Completing the square for HeH₇⁸⁺ as a heptagonal pyramid

Nuclei 1–7 (charge 1) are at height z = 0, 0.92 from the z axis, at azimuths 0°, 360/7°, …, 2160/7°; nucleus 8 (charge 2) is at (0,0,0.48). They are held fixed. An electron in ℝ³, at distances r₁, …, r₈ from them, has H = −½Δ − 1/r₁ − … − 1/r₇ − 2/r₈ in atomic units. We bound its ground energy E from below by an inequality that holds point by point.

Bounds are rounded outwards (lower ones down, upper ones up), and the proved floor on W also leaves a small margin. Gaps, and the percentages of them closed, come from the printed numbers.

For any real vector field F, ‖∇ψ + Fψ‖² ≥ 0 shows that E is at least the infimum of W = V + ½div F − ½|F|², V being H's potential. With unit vectors uᵢ pointing away from the nuclei, div uᵢ = 2/rᵢ. So F = u₁ + u₂ + u₃ + u₄ + u₅ + u₆ + u₇ + 2u₈ cancels V exactly, but reaches |F| = 9 far away and proves only E ≥ −40.5.

The point group C₇v makes the sites within {1–7} equivalent. The distances are
site | to 1 | to 2 | to 3 | to 4 | to 5 | to 6 | to 7 | to 8
1 | 0 | 0.798 | 1.44 | 1.79 | 1.79 | 1.44 | 0.798 | 1.04
8 | 1.04 | 1.04 | 1.04 | 1.04 | 1.04 | 1.04 | 1.04 | 0

Keep those cusps but let F = Σ fᵢuᵢ weaken with tᵢ = rᵢ/(rᵢ + 1). Then V + ½div F = Σ [(fᵢ − Zᵢ)/rᵢ + ½uᵢ·∇fᵢ], Zᵢ being the charges. Tuning the coefficients, and then searching among round ones nearby, gives
f₁ = 1 − 2t₁ − 6.1t₁² + 2.4t₁(t₂+t₇) + 4.2t₁(t₃+t₆) − 3.3t₁(t₄+t₅) + 0.8t₁t₈,
f₈ = 2 − 3.6t₈ − 4.9t₈² + 1.2t₈(t₁+t₂+t₃+t₄+t₅+t₆+t₇),
and the others by symmetry. Far away every t is 1, so Σ fᵢ = 7×0.3 + 1.9 = 4 and W = −8. At some nearer points, in floating point, with W from the two rounded columns before it:
point | all tᵢ | all fᵢ | V + ½div F | ½F² | W
centroid | 0.48 0.48 0.48 0.48 0.48 0.48 0.48 0.30 | 0.27 0.27 0.27 0.27 0.27 0.27 0.27 1.70 | −7.948 | 1.241 | −9.189
midway 1–2 | 0.29 0.29 0.52 0.61 0.64 0.61 0.52 0.49 | 0.78 0.78 −0.31 0.11 0.97 0.11 −0.31 1.11 | −7.380 | 1.706 | −9.086
midway 1–8 | 0.34 0.43 0.53 0.58 0.58 0.53 0.43 0.34 | 0.64 0.27 −0.001 0.37 0.37 −0.001 0.27 1.61 | −7.891 | 1.108 | −8.999
midway 1–3 | 0.42 0.26 0.42 0.54 0.59 0.59 0.54 0.43 | 0.25 0.85 0.25 −0.16 0.56 0.56 −0.16 1.29 | −7.994 | 0.844 | −8.838
midway 1–4 | 0.47 0.43 0.43 0.47 0.51 0.53 0.51 0.34 | 0.24 0.38 0.38 0.24 0.24 0.30 0.24 1.57 | −7.928 | 1.244 | −9.172
At a nucleus W stays finite, but can depend on the direction of approach: −7.71 ± 1.10 at 1 and −8.14 ± 0.06 at 8. The lowest value that a search finds is −9.208, at the distances 0.15, 0.87, 1.6, 1.9, 1.9, 1.6, 0.87, 1.2 from the nuclei. Points prove nothing between them, so interval arithmetic covers space, up to symmetry, with about 90000 boxes, and proves W ≥ −9.22 in all of them and beyond. Hence E ≥ −9.22.

W is concave in the coefficients, so tuning them is a convex problem. The proved floors below come from unrounded coefficients, tuned with a penalty on their size and a margin far away to spare boxes; the last column is the optimum without those, on sample points and uncertified. If ten million boxes give no proof, the penalty is raised, and the table counts only the last try. Gaps are measured from the top of −8.9331 ≤ E ≤ −8.9296, which 18 Sturmian shells give in 1.8 s.
terms in fᵢ | coefficients | E ≥ | gap/(−E) | boxes | time | optimum
tᵢ | 2 | −11.9 | 33% | 2000 | 0.5 s | −11.8
up to tᵢ² | 4 | −11.7 | 31% | 2000 | 0.3 s | −11.5
up to tᵢ⁴ | 8 | −9.67 | 8.3% | 40000 | 0.7 s | −9.63
up to tᵢ², tᵢtⱼ | 9 | −9.2 | 3.0% | 100000 | 1.5 s | −9.18
up to tᵢ³, tᵢtⱼ | 11 | −9.025 | 1.1% | 1000000 | 8.2 s | −9.024
up to tᵢ⁴, tᵢtⱼ, tᵢ²tⱼ, tᵢtⱼ² | 23 | −8.964 | 0.39% | 3000000 | 24 s | −8.950

From the optimum −11.5, two more powers of tᵢ close 73% of the gap, and the products tᵢtⱼ instead close 90%. Leaving out one product and its symmetric partners lowers the optimum −9.18 to −9.69 for t₁t₈ (1.04 apart), but widens the fourth row's optimal gap by under a fifth for t₁t₂ (0.798 apart), t₁t₃ (1.44 apart) or t₁t₄ (1.79 apart).